Random springs in a harmonic edge-centred honeycomb lattice: the zero-point energy

Atoms of mass 1 on the infinite edge-centred honeycomb lattice (A sites at the corners of hexagons and B sites on their edges) have one displacement x each. An A site (2/5 of all) has 3 neighbours, and a B site has 2 neighbours. A bond costs ½K(x_i − x_j)², with K = 1. Independently, with probability 1/4, each bond has its stiffness multiplied by 9.
Bound the quantum ground-state energy per atom, e, with ħ = 1.

Bounds and ranges, including those in percent, are rounded outwards (lower ends down, upper ends up). Gaps and other percentages come from the printed bounds.

Let ξ = 1 or 9 be the factor on a bond's stiffness, so that ξ_k = ⟨ξᵏ⟩ = 3, 21, 183, 1641, 14763. With D the force-constant matrix in mass-weighted coordinates, e = ½ tr √D per atom. This is 0.7151 to 0.7152 if every ξ = 1, and 2.1454 to 2.1456 if every ξ = 9. It is jointly concave in the ξ's and, as a trace norm, jointly convex in their square roots. By Jensen's inequality, the uniform crystal with ξ = 3 gives e ≤ 1.239, and that with ξ = 9/4 = ⟨√ξ⟩² gives e ≥ 1.072. The latter is also the energy of two pure domains, up to rounding.

At most μ₀ = 1 mode per atom can have ω > 0. The moments μ_k = tr Dᵏ per atom are sums over closed walks on the springs. Staying on one has the weight K(1/m_i + 1/m_j), and stepping to another at the same atom ±K/m. Using one bond j times brings a factor ξ_j:
μ₁ = 2.4ξ₁ = 7.2
μ₂ = 4.8ξ₂ + 3.6ξ₁² = 133.2
μ₃ = 9.6ξ₃ + 21.6ξ₁ξ₂ + 2.4ξ₁³ = 3182.4
μ₄ = 19.2ξ₄ + 57.6ξ₁ξ₃ + 32.4ξ₂² + 33.6ξ₁²ξ₂ = 83768.4
μ₅ = 38.4ξ₅ + 144ξ₁ξ₄ + 180ξ₂ξ₃ + 120ξ₁²ξ₃ + 132ξ₁ξ₂² + 12ξ₁³ξ₂ = 2346631.2

Now 2e sums ω over the modes, and μ_k sums ω²ᵏ. By Hölder's inequality, e ≤ ½√(μ₀μ₁) ≤ 1.3417 and e ≥ ½√(μ₁³/μ₂) ≥ 0.8369. Polynomials that are nonnegative for ω ≥ 0 and have no odd power beyond ω, summed over the modes, do better:
(ω − 1.5)²(ω − 5)²(ω² + 13ω + 49.75) = ω⁶ − 62ω⁴ + 1636.9375ω² − 4119.375ω + 2798.4375 ≥ 0, so 8238.75e ≤ 2798.4375μ₀ + 1636.9375μ₁ − 62μ₂ + μ₃, or e ≤ 1.1542.
ω(ω − 3)²(ω − 5)²(79ω³ + 1264ω² + 7201ω + 15360) = 79ω⁸ − 5597ω⁶ + 145549ω⁴ − 2066175ω² + 3456000ω ≥ 0, so 6912000e ≥ 2066175μ₁ − 145549μ₂ + 5597μ₃ − 79μ₄, or e ≥ 0.9669.

Such polynomials with n double roots need the moments up to μ_2n, and the best roots are Gauss nodes. The moments are exact, from an expansion in the fluctuations of ξ with the listed number of terms.
n | μ_2n/μ_(2n−1) | terms | e ≥ | e ≤ | gap/upper bound | seconds from n − 1 to n
2 | 26.3 | 79 | 0.973 | 1.154 | 16% | 0.001
3 | 29.4 | 300 | 1.044 | 1.128 | 7.4% | 0.002
4 | 31.6 | 1078 | 1.065 | 1.118 | 4.7% | 0.004
5 | 33.3 | 3740 | 1.078 | 1.112 | 3.1% | 0.007
6 | 34.5 | 12739 | 1.0843 | 1.1086 | 2.2% | 0.02
8 | 36.2 | 143517 | 1.0936 | 1.1060 | 1.1% | 0.3
10 | 37.2 | 1589636 | 1.0975 | 1.1046 | 0.64% | 6
In all, 1.0975 ≤ e ≤ 1.1046.

The random mixture lies 2.3% to 3.0% above two pure domains. At other probabilities, with n = 9:
probability | μ₁ | μ₂ | e ≥ | e ≤ | excess over domains
0.1 | 4.32 | 54.864 | 0.8660 | 0.8739 | 0.9% to 1.9%
0.5 | 12 | 286.8 | 1.4679 | 1.4757 | 2.6% to 3.2%
0.75 | 16.8 | 469.2 | 1.8198 | 1.8249 | 1.7% to 2.1%
0.9 | 19.68 | 592.464 | 2.0181 | 2.0215 | 0.7% to 1.0%